Saturation field of competing exchange on the deltoidal trihexagonal lattice with the diagonals of its squares, J = (0.4, 1, −3, 1)

Spins 1/2 sit on the infinite deltoidal trihexagonal lattice with the diagonals of its squares. Its 2D cell has six sites (A, B1 to B3, C1, C2), and B1(−1,1) is B1 shifted by (−1,1) cells. Each cell's 24 bonds form four symmetry classes:
class 1, J₁ = 0.4: A–B1, A–B1(−1,1), A–B2, A–B2(−1,0), A–B3, A–B3(0,1) (making a connected net)
class 2, J₂ = 1: B1–C1, B1–C2, B2–C1, B2–C2(0,1), B3–C1(−1,0), B3–C2 (making a connected net)
class 3, J₃ = −3: B1–B2, B1–B2(0,−1), B1–B3, B1–B3(1,0), B2–B3(1,0), B2–B3(0,1) (diagonals, making a connected net)
class 4, J₄ = 1: A–C1, A–C1(−1,0), A–C1(−1,1), A–C2, A–C2(0,1), A–C2(−1,1) (diagonals, making a connected net)
H = Σ J Sᵢ·Sⱼ − h Σ Sᶻᵢ counts each bond once, with ħ = 1. Bound h*, the least h at which the fully polarized state is a ground state.

Bounds are rounded outwards (lower ones down, upper ones up). Gaps come from the printed bounds.

Let p₁, p₂, p₃, p₄ average the singlet projector Π = 1/4 − S·S by class, and n average ν = 1/2 − Sᶻ. A cell's energy exceeds the polarized state's by −2.4 p₁ − 6p₂ + 18p₃ − 6p₄ + 6hn. Since 0 ≤ Πᵢⱼ ≤ νᵢ + νⱼ, and the antiferromagnetic couplings sum to 8.4 at A, 2.8 at B1 and 6 at C1, h* ≤ 8.4.

Give a magnon, or one flipped spin, the amplitudes u = 2, 0, 0, 0, −1, −1 on A, B1, B2, B3, C1, C2 in every cell. A bond's Π is then (Δu)²/2, and by class Σ(Δu)² is 6 × 2² = 24, 6 × 1² = 6, 0 and 6 × 3² = 54. So h* ≥ (0.4 × 24 + 6 + 54)/(2 × 6) = 29/5 = 5.8.

This optimized state lies below the polarized one for h under its entry, by interval arithmetic.
state | h* ≥
one magnon, with Bloch phases (0°, 0°) per cell | 5.813
A search for compact bound states of two, three or four magnons found none that beats one magnon.

Spread the coefficients of −2.4 p₁ − 6p₂ + 18p₃ − 6p₄ + 6hn over a cluster to make an operator W, perhaps with added terms whose weights cancel over equivalent places. If W ≥ 0, then summing its symmetry copies shows that no state lies below the polarized one, so h* ≤ h. Here is one of 12 clusters tried with tuned weights, the best trade-off of bound and simplicity in its size range:
I, a class-1 bond with four of its 14 neighbours: A, B1, C1, C2, B2(0,−1), B3(1,0)
The table has the best h at which a search by Newton's method certified each, to 0.001, with the number of free weights in brackets.
cluster | sites | equal weights | tuned weights | added pair terms | added three-site terms | gap relative to 5.813 | seconds
I | 6 | 5.827 | 5.814 (2) | 5.814 (4) | 5.814 (5) | 0.017% | 0.6

At h = 5.82, number the sites of I from 1 to 6 and share out these weights evenly:
Π, class 1, total −2.4: −2.4 over 1–2
Π, class 2, total −6: −4.6 over 2–3, 2–4; −1.4 over 3–6, 4–5
Π, class 3, total 18: 18 over 2–5, 2–6
Π, class 4, total −6: −6 over 1–3, 1–4
ν, A sites, total 5.82: 5.82 over 1
ν, B sites, total 17.46: 5.66 over 2; 11.8 over 5, 6
ν, C sites, total 11.64: 11.64 over 3, 4
With 1 to 6 flipped spins, W's lowest levels are 0.0067, 3.6, 9.5, 15, 23, 35. Interval Cholesky factorization proves W ≥ 0.0067 outside the polarized state, where it vanishes, so h* ≤ 5.82. The table's 5.814 comes from a separate certificate at that h, with the weights tuned to seven decimals.

The best upper bound is the table's entry for I with tuned weights, whose certificate isn't printed. So 5.813 ≤ h* ≤ 5.814. The two sides are only 0.001 apart.